How many s, p, d and f electrons does W²⁹⁺ have?

W²⁹⁺ (rhodium-like tungsten) has 45 electrons and a fixed nucleus, with H = Σᵢ(−½∇ᵢ² − 74/rᵢ) + W (continuum, nonrelativistic, atomic units), where W sums 1/rᵢⱼ over 990 pairs. Let n count the electrons with orbital angular momentum l. Bound ⟨n⟩ in an exact ground state, of energy E.

Bounds are rounded outwards (lower ones down, upper ones up). The gap and percentages come from the printed numbers.

The Hartree–Fock determinant [Kr] 4d⁹ ²D gives E ≤ −14880. So for any number t, a lower bound L on H + tn gives, in the ground state, t⟨n⟩ ≥ L − E ≥ L + 14880. Smearing the 45 electrons to Gaussians of width s lowers their repulsion, and their difference from a screening charge (charges q shaped like exp(−r²/a²)) has a positive Coulomb energy. Dropping that square gives Onsager's inequality W ≥ Σᵢu(rᵢ) − D, with u(r) = maxₛ[Σq erf(r/√(a² + s²))/r − 1/(√(2π)s)] and D = ΣΣqq′/√(π(a² + a′²)). That leaves independent electrons, whose lowest levels we add up. At t = 0, (q, a) = (1.7, 0.02), (5.4, 0.055), (16.3, 0.14), (21.5, 0.38) gives D ≤ 3996.00 (the unrounded sum of self-energies near 57.6, 212, 757, 485 and cross terms near 177, 221, 108, 660, 341, 976). At a few radii, with one term for each Gaussian and the smeared electron's self-energy last, adding the terms as rounded:

r | best s | u(r) | screened charge 74 − ru
0.01 | 0.014 | 74 + 106 + 131 + 64 − 28 = 347 | 70.5
0.02 | 0.016 | 62 + 102 + 130 + 64 − 25 = 333 | 67.3
0.05 | 0.025 | 33.1 + 81.9 + 124.2 + 63.3 − 16.0 = 286.5 | 59.7
0.1 | 0.039 | 17.0 + 52.1 + 109.1 + 62.1 − 10.2 = 230.1 | 51.0
0.2 | 0.067 | 8.5 + 27.0 + 75.9 + 57.7 − 6.0 = 163.1 | 41.4
0.5 | 0.17 | 3.40 + 10.80 + 32.56 + 39.16 − 2.35 = 83.57 | 32.2
1 | 0.40 | 1.70 + 5.40 + 16.29 + 21.28 − 1.00 = 43.67 | 30.3

Lower bounds on the filled levels of −½∇² − 74/r + u are 1s² −2406.82, 2s² −433.70, 2p⁶ −418.88, 3s² −131.19, 3p⁶ −124.15, 3d¹⁰ −110.70, 4s² −54.24, 4p⁶ −51.14, 4d⁹ −45.45, so E ≥ −11132.97 − 3996.00 ≥ −15129. That gap, 249 or 1.7% of the upper bound's size, gets divided by t, so t can't be small, while a large t distorts the atom.

The term tn shifts every level of one l by t, so t > 0 bounds the count from below and t < 0 from above. Each time the screening is refitted and the levels are refilled. An l that the determinant leaves empty is only lowered. The table has the best t of a round series, and, if that gives information, a smaller and a larger one.

l | t | L | count
s | 150 | −14318 | ≥ 3.7
s | 300 | −13718 | ≥ 3.8
s | 700 | −12712 | ≥ 3.0
s | −20 | −15297 | ≤ 20.9
s | −50 | −15687 | ≤ 16.2
s | −100 | −16781 | ≤ 19.1
p | 50 | −14459 | ≥ 8.4
p | 100 | −13932 | ≥ 9.4
p | 200 | −13332 | ≥ 7.7
p | −20 | −15498 | ≤ 30.9
p | −50 | −16289 | ≤ 28.2
p | −100 | −17739 | ≤ 28.6
d | 30 | −14763 | ≥ 3.9
d | 70 | −14363 | ≥ 7.3
d | 150 | −14215 | ≥ 4.4
d | −50 | −16279 | ≤ 28.0
d | −100 | −17629 | ≤ 27.5
d | −200 | −20979 | ≤ 30.5
f | −30 | −15419 | ≤ 18.0
f | −70 | −16094 | ≤ 17.4
f | −150 | −18049 | ≤ 21.2

With the s levels raised by 300, (q, a) = (1.7, 0.02), (5.9, 0.057), (14.5, 0.14), (22.8, 0.37) gives D ≤ 3950.04 and, per electron, the lower bounds 1s² −2109.35, 2p⁶ −421.01, 2s² −135.77, 3p⁶ −125.22, 3d¹⁰ −112.04, 4p⁶ −51.30, 4d¹⁰ −45.63, 4f³ −38.42, so H + tn ≥ −9767.38 − 3950.04 ≥ −13718. Compared with t = 0, the filling has 1 more in 4d and 3 more in 4f, with 2 fewer in 3s and 2 fewer in 4s. Hence the s count is ≥ (−13718 + 14880)/300 ≥ 3.8.

With the p levels raised by 100, (q, a) = (1.9, 0.021), (7.4, 0.067), (10.3, 0.15), (25.2, 0.36) gives D ≤ 3751.23 and, per electron, the lower bounds 1s² −2423.05, 2s² −444.71, 2p⁶ −330.80, 3s² −136.17, 3d¹⁰ −117.16, 4s² −55.51, 4d¹⁰ −46.89, 4f¹¹ −39.63, so H + tn ≥ −10180.11 − 3751.23 ≥ −13932. Compared with t = 0, the filling has 1 more in 4d and 11 more in 4f, with 6 fewer in 3p and 6 fewer in 4p. Hence the p count is ≥ (−13932 + 14880)/100 ≥ 9.4.

With the d levels raised by 70, (q, a) = (1.7, 0.02), (5.7, 0.056), (16.8, 0.15), (20.7, 0.37) gives D ≤ 4019.26 and, per electron, the lower bounds 1s² −2408.20, 2s² −433.87, 2p⁶ −419.32, 3s² −130.06, 3p⁶ −123.06, 4s² −53.66, 4p⁶ −50.57, 3d¹⁰ −39.75, 4f⁹ −37.43, so H + tn ≥ −10343.65 − 4019.26 ≥ −14363. Compared with t = 0, the filling has 9 more in 4f, with 9 fewer in 4d. Hence the d count is ≥ (−14363 + 14880)/70 ≥ 7.3.

Taking the best rows, and that each count lies between 0 and 45:

l | determinant | certified
s | 2 + 2 + 2 + 2 | 3.8 to 16.2
p | 6 + 6 + 6 | 9.4 to 28.2
d | 10 + 9 | 7.3 to 27.5
f | 0 | 0.0 to 17.4

The lower bounds account for 20.5 of the 45 electrons, or 46%. The table shows a positive mean count for s, p and d, and leaves that open for f.